A sum of squares for the XY model on a graph of eight sites and eight bonds

Each site has a spin ½ with Pauli matrices X, Y, Z, and a string is a product of these. Enclose the lowest eigenvalue E₀ of
  (a) H = 2X₁X₂ + X₂X₃ + X₂X₄ − X₃X₅ − X₄X₆ + X₅X₇ + X₆X₇ + 2X₇X₈ + 3Y₁Y₂ − 3Y₂Y₃ − 3Y₂Y₄ − 3Y₃Y₅ − 3Y₄Y₆ − 3Y₅Y₇ − 3Y₆Y₇ + 3Y₇Y₈
  (b) H = −3X₁X₂ − 3X₂X₃ − 3X₂X₄ − X₃X₅ − X₄X₆ − 3X₅X₇ − 3X₆X₇ − 3X₇X₈ + Y₁Y₂ + 2Y₂Y₃ + 2Y₂Y₄ + Y₃Y₅ + Y₄Y₆ + 2Y₅Y₇ + 2Y₆Y₇ + Y₇Y₈

Bounds are rounded outwards (lower ones down, upper ones up). Unless stated otherwise, percentages come from the rounded numbers as printed.

(a) Giving each term its own lowest eigenvalue, E₀ ≥ −34. The aim is to write the energy as a constant plus squares A†A, whose means cannot be negative. H is unchanged by the site permutations (3 4)(5 6) and (1 8)(2 7)(3 5)(4 6). Average the ground state over the group that these generate, and write ≃ between operators that then have equal means. Then H ≃ 4X₁X₂ + 4X₂X₃ − 2X₃X₅ + 6Y₁Y₂ − 12Y₂Y₃ − 6Y₃Y₅. In A†A, two strings with real coefficients leave a cross term only if they commute, and a relative factor i reverses that. Take
  A₁ = 3X₁X₂ − Y₁Y₂ − 3iX₁Z₂Y₄ + iY₂Z₃X₅
    A₁†A₁ = 20 + 6Z₁Z₂ − 18Y₂Y₄ − 6X₁Z₂Z₃X₅ ≃ 20 + 6Z₁Z₂ − 18Y₂Y₃ − 6X₁Z₂Z₃X₅
  A₂ = 6 + 2X₁X₂ + 2Y₁Y₂ − 4Y₂Y₄ + iX₂Z₃Y₅ − iY₂Z₄X₆
    A₂†A₂ = 62 + 24X₁X₂ + 24Y₁Y₂ − 48Y₂Y₄ − 8Z₁Z₂ + 4X₁Z₂Z₄X₆ − 16Y₁Y₄ + 4Y₁Z₂Z₃Y₅ − 8Z₂Z₃Y₄Y₅ − 8X₄X₆ ≃ 62 + 24X₁X₂ + 24Y₁Y₂ − 48Y₂Y₃ − 8Z₁Z₂ + 4X₁Z₂Z₃X₅ − 16Y₁Y₃ + 4Y₁Z₂Z₃Y₅ − 8Z₂Z₃Y₄Y₅ − 8X₃X₅
  A₃ = 5X₂ + 8X₃ + iY₁Z₂ − 2iZ₂Y₄ − 7iZ₃Y₅
    A₃†A₃ = 143 + 80X₂X₃ + 10Y₁Y₂ − 20Y₂Y₄ − 112Y₃Y₅ − 4Y₁Y₄ − 14Y₁Z₂Z₃Y₅ + 28Z₂Z₃Y₄Y₅ ≃ 143 + 80X₂X₃ + 10Y₁Y₂ − 20Y₂Y₃ − 112Y₃Y₅ − 4Y₁Y₃ − 14Y₁Z₂Z₃Y₅ + 28Z₂Z₃Y₄Y₅
  A₄ = 5Y₅ + 4Y₈ + iX₃Z₅ + iZ₇X₈
    A₄†A₄ = 43 + 40Y₅Y₈ − 10X₃X₅ + 8Z₇Z₈ + 2X₃Z₅Z₇X₈ ≃ 43 + 40Y₁Y₃ − 10X₃X₅ + 8Z₁Z₂ + 2X₁Z₂Z₃X₅
Let W = 8A₁†A₁ + 10A₂†A₂ + 3A₃†A₃ + 4A₄†A₄, and compare it with the energy term by term:
operator | coefficient in W | in 60H
X₁X₂ | 10·24 = 240 | 240
X₂X₃ | 3·80 = 240 | 240
X₃X₅ | 10·(−8) + 4·(−10) = −120 | −120
Y₁Y₂ | 10·24 + 3·10 = 270 | 360
Y₂Y₃ | 8·(−18) + 10·(−48) + 3·(−20) = −684 | −720
Y₃Y₅ | 3·(−112) = −336 | −360
Z₁Z₂ | 8·6 + 10·(−8) + 4·8 = 0 | 0
X₁Z₂Z₃X₅ | 8·(−6) + 10·4 + 4·2 = 0 | 0
Y₁Y₃ | 10·(−16) + 3·(−4) + 4·40 = −12 | 0
Y₁Z₂Z₃Y₅ | 10·4 + 3·(−14) = −2 | 0
Z₂Z₃Y₄Y₅ | 10·(−8) + 3·28 = 4 | 0
1 | 8·20 + 10·62 + 3·143 + 4·43 = 1381 | 0
So 60H ≃ W − 1381 + 90Y₁Y₂ − 36Y₂Y₃ − 24Y₃Y₅ + 12Y₁Y₃ + 2Y₁Z₂Z₃Y₅ − 4Z₂Z₃Y₄Y₅. As ⟨W⟩ ≥ 0 and no string's mean exceeds 1 in size, E₀ ≥ (−1381 − 90 − 36 − 24 − 12 − 2 − 4)/60 = −1549/60 ≥ −25.8167.

For an upper bound, take these blocks side by side (unnormalized, with Z = 1 on ↑):
  4|↑↑↑⟩ + 3i|↑↑↓⟩ + 5i|↑↓↑⟩ − 5|↑↓↓⟩ − 5i|↓↑↑⟩ + 5|↓↑↓⟩ + 3|↓↓↑⟩ + 4i|↓↓↓⟩ on sites 1, 2 and 3, with ⟨X₂⟩ = ⟨X₃⟩ = 0, ⟨Y₂⟩ = ⟨Y₂Y₃⟩ = 14/15, ⟨Y₃⟩ = 74/75, ⟨X₁X₂⟩ = −26/75, ⟨Y₁Y₂⟩ = −74/75, ⟨X₂X₃⟩ = −2/15
  −4i|↑↑⟩ + 5|↑↓⟩ + 5|↓↑⟩ + 4i|↓↓⟩ on sites 4 and 6, with ⟨X₄⟩ = ⟨X₆⟩ = 0, ⟨Y₄⟩ = ⟨Y₆⟩ = 40/41, ⟨X₄X₆⟩ = 9/41, ⟨Y₄Y₆⟩ = 1
  4|↑↑↑⟩ − 5i|↑↑↓⟩ + 5i|↑↓↑⟩ + 3|↑↓↓⟩ + 3i|↓↑↑⟩ + 5|↓↑↓⟩ − 5|↓↓↑⟩ + 4i|↓↓↓⟩ on sites 5, 7 and 8, with ⟨X₅⟩ = ⟨X₇⟩ = 0, ⟨Y₅⟩ = 74/75, ⟨Y₇⟩ = ⟨Y₅Y₇⟩ = 14/15, ⟨X₅X₇⟩ = −2/15, ⟨X₇X₈⟩ = −26/75, ⟨Y₇Y₈⟩ = −74/75
A term's mean is the product of its parts' means in the blocks. This gives ⟨H⟩ = 2·(−26/75) − 2/15 − 9/41 − 2/15 + 2·(−26/75) + 3·(−74/75) − 3·(14/15) − 3·(14/15)·(40/41) − 3·(74/75)·(74/75) − 3 − 3·(14/15) − 3·(40/41)·(14/15) + 3·(−74/75) ≤ −24.7767.

Hence −25.8167 ≤ E₀ ≤ −24.7767, a gap of 4.2% of the trial energy's depth below the spectrum's mean (at 0). Numerically (uncertified) E₀ ≈ −25.1083, so the lower bound has 68% of the slack. Of the unrounded lower bound's slack in the ground state, in shares rounded to add up, the squares in turn hold 17%, 19%, 22%, 16%, and the leftover terms 26%.

(b) Term by term, E₀ ≥ −32. Average as before. Then H ≃ −6X₁X₂ − 12X₂X₃ − 2X₃X₅ + 2Y₁Y₂ + 8Y₂Y₃ + 2Y₃Y₅. Take
  A₁ = 6 − 3X₆X₇ − 3X₇X₈ + 2Y₅Y₇ + Y₆Y₇ + Y₇Y₈ + iY₃Z₅X₇
    A₁†A₁ = 61 − 36X₆X₇ − 36X₇X₈ + 24Y₅Y₇ + 12Y₆Y₇ + 12Y₇Y₈ + 18X₆X₈ + 6Z₆Z₇ + 6Z₇Z₈ + 4Y₅Y₆ + 4Y₅Y₈ + 2Y₆Y₈ + 2Y₃Z₅Y₆Z₇ + 2Y₃Z₅Z₇Y₈ ≃ 61 − 36X₂X₃ − 36X₁X₂ + 36Y₂Y₃ + 12Y₁Y₂ + 18X₁X₃ + 6Z₂Z₃ + 6Z₁Z₂ + 4Y₃Y₄ + 6Y₁Y₃ + 2Z₂Z₃Y₄Y₅ + 2Y₁Z₂Z₃Y₅
  A₂ = 3X₅ − 3X₈ + iY₃Z₅ + iY₅Z₇ − iZ₇Y₈
    A₂†A₂ = 21 − 18X₅X₈ + 6Y₃Y₅ − 6Z₅Z₇ − 6Z₇Z₈ − 2Y₃Z₅Z₇Y₈ − 2Y₅Y₈ ≃ 21 − 18X₁X₃ + 6Y₃Y₅ − 6Z₂Z₃ − 6Z₁Z₂ − 2Y₁Z₂Z₃Y₅ − 2Y₁Y₃
  A₃ = 6X₂ − 6X₄ + 2iZ₂Y₃ − iZ₄Y₆
    A₃†A₃ = 77 − 72X₂X₄ + 24Y₂Y₃ + 12Y₄Y₆ − 4Z₂Y₃Z₄Y₆ ≃ 77 − 72X₂X₃ + 24Y₂Y₃ + 12Y₃Y₅ − 4Z₂Z₃Y₄Y₅
  A₄ = Y₁ − 4Y₃ + Y₄ − 3iZ₃X₅
    A₄†A₄ = 27 − 8Y₁Y₃ + 2Y₁Y₄ − 8Y₃Y₄ − 24X₃X₅ ≃ 27 − 6Y₁Y₃ − 8Y₃Y₄ − 24X₃X₅
Let W = 2A₁†A₁ + 2A₂†A₂ + A₃†A₃ + A₄†A₄:
operator | in W | in 12H
X₁X₂ | 2·(−36) = −72 | −72
X₂X₃ | 2·(−36) − 72 = −144 | −144
X₃X₅ | −24 | −24
Y₁Y₂ | 2·12 = 24 | 24
Y₂Y₃ | 2·36 + 24 = 96 | 96
Y₃Y₅ | 2·6 + 12 = 24 | 24
X₁X₃ | 2·18 + 2·(−18) = 0 | 0
Z₂Z₃ | 2·6 + 2·(−6) = 0 | 0
Z₁Z₂ | 2·6 + 2·(−6) = 0 | 0
Y₃Y₄ | 2·4 − 8 = 0 | 0
Y₁Y₃ | 2·6 + 2·(−2) − 6 = 2 | 0
Z₂Z₃Y₄Y₅ | 2·2 − 4 = 0 | 0
Y₁Z₂Z₃Y₅ | 2·2 + 2·(−2) = 0 | 0
1 | 2·61 + 2·21 + 77 + 27 = 268 | 0
So 12H ≃ W − 268 − 2Y₁Y₃. Thus E₀ ≥ (−268 − 2)/12 = −45/2 = −22.5.

For an upper bound, take these blocks side by side:
  |↑⟩ + |↓⟩ on site 1, with ⟨X₁⟩ = 1, ⟨Y₁⟩ = 0
  6|↑↑↑⟩ + 5|↑↑↓⟩ + 5|↑↓↑⟩ + 3|↑↓↓⟩ + 3|↓↑↑⟩ + 5|↓↑↓⟩ + 5|↓↓↑⟩ + 6|↓↓↓⟩ on sites 2, 3 and 4, with ⟨X₂⟩ = 86/95, ⟨Y₂⟩ = ⟨Y₃⟩ = ⟨Y₄⟩ = 0, ⟨X₃⟩ = ⟨X₄⟩ = ⟨X₂X₃⟩ = ⟨X₂X₄⟩ = 18/19, ⟨Y₂Y₃⟩ = ⟨Y₂Y₄⟩ = −6/19
  6|↑↑↑⟩ + 3|↑↑↓⟩ + 5|↑↓↑⟩ + 5|↑↓↓⟩ + 5|↓↑↑⟩ + 5|↓↑↓⟩ + 3|↓↓↑⟩ + 6|↓↓↓⟩ on sites 5, 6 and 7, with ⟨X₅⟩ = ⟨X₆⟩ = ⟨X₅X₇⟩ = ⟨X₆X₇⟩ = 18/19, ⟨Y₅⟩ = ⟨Y₆⟩ = ⟨Y₇⟩ = 0, ⟨X₇⟩ = 86/95, ⟨Y₅Y₇⟩ = ⟨Y₆Y₇⟩ = −6/19
  |↑⟩ + |↓⟩ on site 8, with ⟨X₈⟩ = 1, ⟨Y₈⟩ = 0
This gives ⟨H⟩ = −3·(86/95) − 3·(18/19) − 3·(18/19) − (18/19)·(18/19) − (18/19)·(18/19) − 3·(18/19) − 3·(18/19) − 3·(86/95) + 2·(−6/19) + 2·(−6/19) + 2·(−6/19) + 2·(−6/19) ≤ −21.1213.

Hence −22.5 ≤ E₀ ≤ −21.1213, a gap of 6.5% of the trial energy's depth below the spectrum's mean (at 0). Numerically E₀ ≈ −21.5492, so the lower bound has 69% of the slack. The squares hold 32%, 10%, 12%, 31%, and the leftover terms 15%.